Stability against breakup of α p p̄ K⁻ K⁻

Five point charges move in continuous three-dimensional space, with H = Σ pᵢ²/2mᵢ + Σᵢ<ⱼ qᵢqⱼ/rᵢⱼ and ħ = 1. Particles 1 to 5 are α, p, p̄, K⁻, K⁻, with charges +2, +1, −1, −1, −1 and masses 35.28, 8.88, 8.88, 4.672, 4.672 in muon masses, so that energies are in muonic hartree. Only Coulomb forces act, and nothing decays. E is the bottom of the spectrum, at zero total momentum, with identical particles symmetric in space. Labels such as 13 name groups of particles. Is there a bound state, and by how much?

All bounds are rounded outwards (lower ones down, upper ones up), with T and the required −V rounded up. Percentages come from the printed numbers and, except the first trial function's, are rounded down.

By the HVZ theorem the continuum starts at the lowest breakup into two fragments. A trial energy proves binding only against lower bounds on those. A fragment with no attraction counts as 0, and a pair with attraction −g/r and ν = 1/mᵢ + 1/mⱼ has −g²/(2ν). Triples are bounded below by a verified local energy (Barta) or by their pairs, and quadruples by a splitting into triples. Upper bounds come from Gaussians or from their own breakups. Rounded outwards:
13 (α p̄): g = 2, ν = 1/35.28 + 1/8.88, energy [−14.1887, −14.1886]
14 (α K⁻), 15: g = 2, ν = 1/35.28 + 1/4.672, energy [−8.2514, −8.2513]
23 (p p̄): g = 1, ν = 1/8.88 + 1/8.88, energy −2.22
24 (p K⁻), 25: g = 1, ν = 1/8.88 + 1/4.672, energy [−1.5307, −1.5306]
123 (α p p̄): [−14.2076, −14.1886], not shown to be below its pair 13
124 (α p K⁻), 125: [−8.2612, −8.2513], not shown to be below its pair 14
134 (α p̄ K⁻), 135: [−16.9540, −16.9143], at least 19% below its pair 13
145 (α K⁻ K⁻): [−11.9533, −11.9289], at least 44% below its pair 14
234 (p p̄ K⁻), 235: [−2.2237, −2.2200], not shown to be below its pair 23
245 (p K⁻ K⁻): [−1.6115, −1.5997], at least 4.5% below its pair 24
1234 (α p p̄ K⁻), 1235: [−17.1232, −16.9143]
1245 (α p K⁻ K⁻): [−12.1391, −11.9289]
1345 (α p̄ K⁻ K⁻): [−17.5133, −17.0702]
2345 (p p̄ K⁻ K⁻): [−2.6505, −2.2200]

The breakups, up to symmetry, are:
fragments | their charges | energy
134 + 25 | 0, 0 | [−18.4847, −18.4449]
1345 + 2 | −1, +1 | [−17.5133, −17.0702]
1234 + 5 | +1, −1 | [−17.1232, −16.9143]
245 + 13 | −1, +1 | [−15.8002, −15.7883]
123 + 45 | +2, −2 | [−14.2076, −14.1886]
145 + 23 | 0, 0 | [−14.1733, −14.1489]
1245 + 3 | +1, −1 | [−12.1391, −11.9289]
234 + 15 | −1, +1 | [−10.4751, −10.4713]
124 + 35 | +2, −2 | [−8.2612, −8.2513]
2345 + 1 | −2, +2 | [−2.6505, −2.2200]
345 + 12 | −3, +3 | 0
The lowest is 134 + 25.

A first trial function is exp(−Σ aᵢⱼrᵢⱼ²), with a₁₃ = 55, a₁₄ = a₁₅ = 2.8, a₂₃ = 0.40, a₂₄ = a₂₅ = 0.93 and the rest zero. Its kinetic energy is (3/2)Σaν ≈ (3/2)(55 × 0.1410 + 2 × 2.8 × 0.2424 + 0.40 × 0.2252 + 2 × 0.93 × 0.3267) ≈ 14.72. Each ⟨1/r⟩ is √(8/(πΩ)), where Ω is the pair's resistance in a network of conductances aᵢⱼ: Ω₁₂ = 0.5576, Ω₁₃ = 0.01808, Ω₁₄ = Ω₁₅ = 0.3028, Ω₂₃ = 0.5676, Ω₂₄ = Ω₂₅ = 0.5823, Ω₃₄ = Ω₃₅ = 0.3188, Ω₄₅ = 0.5362. The potential energy is 2 × 2.137 − 2 × 11.87 − 4 × 2.900 − 2.118 − 2 × 2.091 + 2 × 2.826 + 2.179 ≈ −29.54. The total, about −14.82, is 20% short of −18.4847.

Sums of such Gaussians, symmetrized and with every aᵢⱼ locally optimized as a random search adds terms, under a growing cap on their widths, give in ball arithmetic the upper bounds U. Margins are relative, and rounded down.
Gaussians | U | margin below −18.4847 | below −18.4449 (no proof) | seconds
1 | −15.32 | −17.2% | −17.0% | 0.06
4 | −17.93 | −3.01% | −2.80% | 0.3
12 | −18.47 | −0.0796% | 0.136% | 1.4
35 | −18.6982 | 1.15% | 1.37% | 4.1
100 | −18.7508 | 1.43% | 1.65% | 11
300 | −18.7606 | 1.49% | 1.71% | 50

U first passes −18.4847 with 35 Gaussians. The system is bound, by at least 0.275. A separate splitting of H into triples gives E ≥ −21.016, so the binding energy is at most 2.58.

In the last trial state (⟨1/r⟩ is rounded so as to raise the energy, and ⟨r⟩ is uncertified):
pairs | qᵢqⱼ | ⟨1/r⟩ | ⟨r⟩ | ⟨r⟩ of the pair alone
12 | +2 | 2.1913 | 0.572 | –
13 | −2 | 13.334 | 0.116 | 0.106
14, 15 | −2 | 4.2601 | 0.405 | 0.182
23 | −1 | 2.2379 | 0.578 | 0.338
24, 25 | −1 | 2.6388 | 0.548 | 0.490
34, 35 | +1 | 3.5517 | 0.427 | –
45 | +1 | 2.2192 | 0.607 | –
Its potential energy is thus V ≤ −37.518, and its kinetic energy is found to be T ≤ 109.20/m₁ + 5.8313/m₂ + 89.807/m₃ + 11.437/m₄ + 11.437/m₅. For other masses the same state, best dilated, gives E ≤ −V²/(4T). That proves binding if it's below each breakup whose fragments don't have opposite charges, since a 1/r tail binds any that do. For a fragment of three or more, lighter particles keep the lower bound, and ones f times as heavy at worst multiply it by f. For example:
change | T | E ≤ | those breakups ≥ | verdict
m₁ × 0.8 | 19.536 | −18.012 | −18.485 (134 + 25) | undecided
m₁ × 1.25 | 18.143 | −19.395 | −22.724 (134 + 25) | undecided
m₂ × 0.8 | 18.926 | −18.593 | −18.364 (134 + 25) | bound
m₂ × 1.25 | 18.630 | −18.888 | −18.599 (134 + 25) | bound
m₃ × 0.8 | 21.290 | −16.528 | −18.485 (134 + 25) | undecided
m₃ × 1.25 | 16.739 | −21.022 | −22.724 (134 + 25) | undecided
m₄ × 0.8 | 19.374 | −18.163 | −18.485 (134 + 25) | undecided
m₄ × 1.25 | 18.272 | −19.258 | −22.724 (134 + 25) | undecided
m₄ and m₅ × 0.8 | 19.986 | −17.607 | −18.270 (134 + 25) | undecided
m₄ and m₅ × 1.25 | 17.783 | −19.788 | −22.955 (134 + 25) | undecided
At the original masses it's enough that −V ≥ 37.246 > √(4 × 18.762 × 18.4847). The repulsions add up to at most 13.71 and can only raise thresholds, so they could all be 1.9% stronger.